The order of the low levels of two electrons on charges 1, 3/2 and 1 (isosceles triangle with apex angle 90°, R = 2.5 bohr)

Two electrons move in the continuum around fixed point charges: X(1) and X(3) are each a distance R from X(2), at an angle of 90°, where R = 2.5. In atomic units Ĥ = h₁ + h₂ + 1/r₁₂, with h = −∇²/2 − 1/r_X(1) − (3/2)/r_X(2) − 1/r_X(3). Energies omit the Coulomb energy among the centres, 2·(3/2)/2.5 + 1/3.536 ≈ 1.483. The point group is C2v, with X(1) at (0, 1.77, −0.76), X(2) at (0, 0, 1.01) and X(3) at (0, −1.77, −0.76). Levels are numbered 1¹A₁, 2¹A₁, … in each sector. How much of their order can be proved?

Bounds are rounded outwards (lower ones down, upper ones up). Gaps come from the printed numbers.

The states of h below −0.321 are counted by the eigenvalues above 1 of its Birman–Schwinger kernel. Expanding that in 1518 Sturmians, with a bound on the rest, shows that eigenvalue number 29 is at most 0.963, so there are only 28: 12×a₁ + 7×b₂ + 6×b₁ + 3×a₂. Gaussian orbitals |i⟩ approximate those, and 2×b₁ + 4×a₁ + 2×b₂ + a₂ more allow for correlation. Bounds on their residuals prove h ≥ Σ eᵢ|i⟩⟨i| − 0.321(1 − P), where P projects on all 37. These are the main ones used below, with their radius about the centre of charge, their mean inverse distance from each kind of centre (which shows where they sit) and their e:

orbital | √⟨r²⟩ | ⟨1/r_X(1)⟩ | ⟨1/r_X(2)⟩ | e
1a₁ | 1.44 | 0.44 | 1.42 | −1.9555
2a₁ | 2.16 | 0.65 | 0.62 | −1.3167
1b₂ | 2.27 | 0.71 | 0.44 | −1.3023
1b₁ | 2.57 | 0.37 | 0.48 | −0.9356
3a₁ | 3.2 | 0.35 | 0.46 | −0.8171
2b₂ | 3.1 | 0.39 | 0.44 | −0.7275
4a₁ | 3.5 | 0.37 | 0.32 | −0.6976
5a₁ | 3.6 | 0.33 | 0.40 | −0.6271
1a₂ | 3.7 | 0.33 | 0.31 | −0.6226
3b₂ | 4.7 | 0.29 | 0.26 | −0.5734

Without repulsion a configuration has its bare energy, the sum of its e. A state with an electron outside P is only known to lie above −1.9555 − 0.321 = −2.2765, a ceiling on every bound from these orbitals. Bazley's projection restores part of the repulsion: by Cauchy–Schwarz, 1/r₁₂ is at least the operator that is (Q r₁₂ Q)⁻¹ on a set Q of configurations and 0 elsewhere, so that replacement lowers every level. Here Q holds all 1369 products, and the true Ĥ in the same space gives upper bounds (18 s). Each gap is relative to the level's distance below the one-electron ion at −1.954.

level | leading configuration (uncertified) | its bare energy | lower | upper | gap
1¹A₁ | (1a₁)² 82% | −1.9555 − 1.9555 = −3.9110 | −3.216 | −3.183 | 2.7%
1³A₁ | 1a₁ 2a₁ 98% | −1.9555 − 1.3167 = −3.2722 | −2.883 | −2.876 | 0.76%
1³B₂ | 1a₁ 1b₂ 98% | −1.9555 − 1.3023 = −3.2578 | −2.879 | −2.871 | 0.87%
1¹B₂ | 1a₁ 1b₂ 94% | −1.9555 − 1.3023 = −3.2578 | −2.827 | −2.814 | 1.5%
2¹A₁ | 1a₁ 2a₁ 75% | −1.9555 − 1.3167 = −3.2722 | −2.735 | −2.695 | 5.4%
1³B₁ | 1a₁ 1b₁ 92% | −1.9555 − 0.9356 = −2.8911 | −2.516 | −2.508 | 1.4%
1¹B₁ | 1a₁ 1b₁ 83% | −1.9555 − 0.9356 = −2.8911 | −2.481 | −2.468 | 2.5%
2³A₁ | 1a₁ 3a₁ 90% | −1.9555 − 0.8171 = −2.7726 | −2.436 | −2.428 | 1.7%
3¹A₁ | 1a₁ 3a₁ 68% | −1.9555 − 0.8171 = −2.7726 | −2.411 | −2.399 | 2.7%
3³A₁ | 1a₁ 4a₁ 81% | −1.9555 − 0.6976 = −2.6531 | −2.377 | −2.370 | 1.7%
4¹A₁ | 1a₁ 4a₁ 65% | −1.9555 − 0.6976 = −2.6531 | −2.376 | −2.369 | 1.7%
2³B₂ | 1a₁ 2b₂ 81% | −1.9555 − 0.7275 = −2.6830 | −2.349 | −2.339 | 2.6%
2¹B₂ | 1a₁ 2b₂ 63% | −1.9555 − 0.7275 = −2.6830 | −2.338 | −2.325 | 3.5%
3³B₂ | 2a₁ 1b₂ 49% | −1.3167 − 1.3023 = −2.6190 | −2.311 | −2.306 | 1.4%
4³A₁ | 1a₁ 5a₁ 61% | −1.9555 − 0.6271 = −2.5826 | −2.306 | −2.297 | 2.6%
1³A₂ | 1a₁ 1a₂ 88% | −1.9555 − 0.6226 = −2.5781 | −2.304 | −2.297 | 2.0%
1¹A₂ | 1a₁ 1a₂ 87% | −1.9555 − 0.6226 = −2.5781 | −2.304 | −2.296 | 2.3%
5¹A₁ | (2a₁)² 38% | −1.3167 − 1.3167 = −2.6334 | −2.303 | −2.294 | 2.6%
4³B₂ | 1a₁ 3b₂ 43% | −1.9555 − 0.5734 = −2.5289 | −2.300 | −2.293 | 2.1%
3¹B₂ | 1a₁ 3b₂ 62% | −1.9555 − 0.5734 = −2.5289 | −2.297 | −2.286 | 3.3%

The same calculation puts every other level at −2.280 or above, so exactly 10·1 + 10·3 = 40 states lie lower, counting each level's spin and spatial degeneracy. The proved order is 1¹A₁ < {1³A₁, 1³B₂} < 1¹B₂ < 2¹A₁ < 1³B₁ < 1¹B₁ < 2³A₁ < 3¹A₁ < {3³A₁, 4¹A₁} < 2³B₂ < 2¹B₂ < {3³B₂, 4³A₁, 1³A₂, 1¹A₂, 5¹A₁, 4³B₂, 3¹B₂}, with chains of overlapping enclosures in braces. Within braces, 3³B₂ lies below 1³A₂, 1¹A₂, 5¹A₁, 4³B₂ and 3¹B₂. Repulsion puts 4¹A₁ below 2¹B₂, although 1a₁ 4a₁ starts 0.0299 above 1a₁ 2b₂.

Separate Temple–Lehmann bounds with correlated Gaussians narrow 1¹A₁ to [−3.1880409, −3.1880272], 1³A₁ to [−2.8776204, −2.8776041] and 1³B₂ to [−2.8726263, −2.8726161]. That sharpens the order to 1¹A₁ < 1³A₁ < 1³B₂ < 1¹B₂ < 2¹A₁ < 1³B₁ < 1¹B₁ < 2³A₁ < 3¹A₁ < {3³A₁, 4¹A₁} < 2³B₂ < 2¹B₂ < {3³B₂, 4³A₁, 1³A₂, 1¹A₂, 5¹A₁, 4³B₂, 3¹B₂}. Within braces, 3³B₂ lies below 1³A₂, 1¹A₂, 5¹A₁, 4³B₂ and 3¹B₂.

Where one configuration makes up at least half of both a triplet and a singlet of the same symmetry, the best of these enclosures test Hund's rule. The means are those of the pure configuration in each spin:

configuration | levels | ⟨r₁₂⟩ | ⟨1/r₁₂⟩ | singlet − triplet | lower level
1a₁ 2a₁ | 1³A₁, 2¹A₁ | 2.74, 2.37 | 0.412, 0.601 | [0.1426041, 0.1826204] | triplet
1a₁ 1b₂ | 1³B₂, 1¹B₂ | 2.81, 2.49 | 0.403, 0.497 | [0.0456161, 0.0586263] | triplet
1a₁ 1b₁ | 1³B₁, 1¹B₁ | 2.81, 2.54 | 0.418, 0.507 | [0.027, 0.048] | triplet
1a₁ 3a₁ | 2³A₁, 3¹A₁ | 3.11, 2.98 | 0.378, 0.456 | [0.017, 0.037] | triplet
1a₁ 4a₁ | 3³A₁, 4¹A₁ | 3.70, 3.67 | 0.314, 0.333 | [−0.006, 0.008] | undecided
1a₁ 2b₂ | 2³B₂, 2¹B₂ | 3.09, 2.98 | 0.386, 0.443 | [0.001, 0.024] | triplet
1a₁ 1a₂ | 1³A₂, 1¹A₂ | 3.73, 3.72 | 0.309, 0.318 | [−0.007, 0.008] | undecided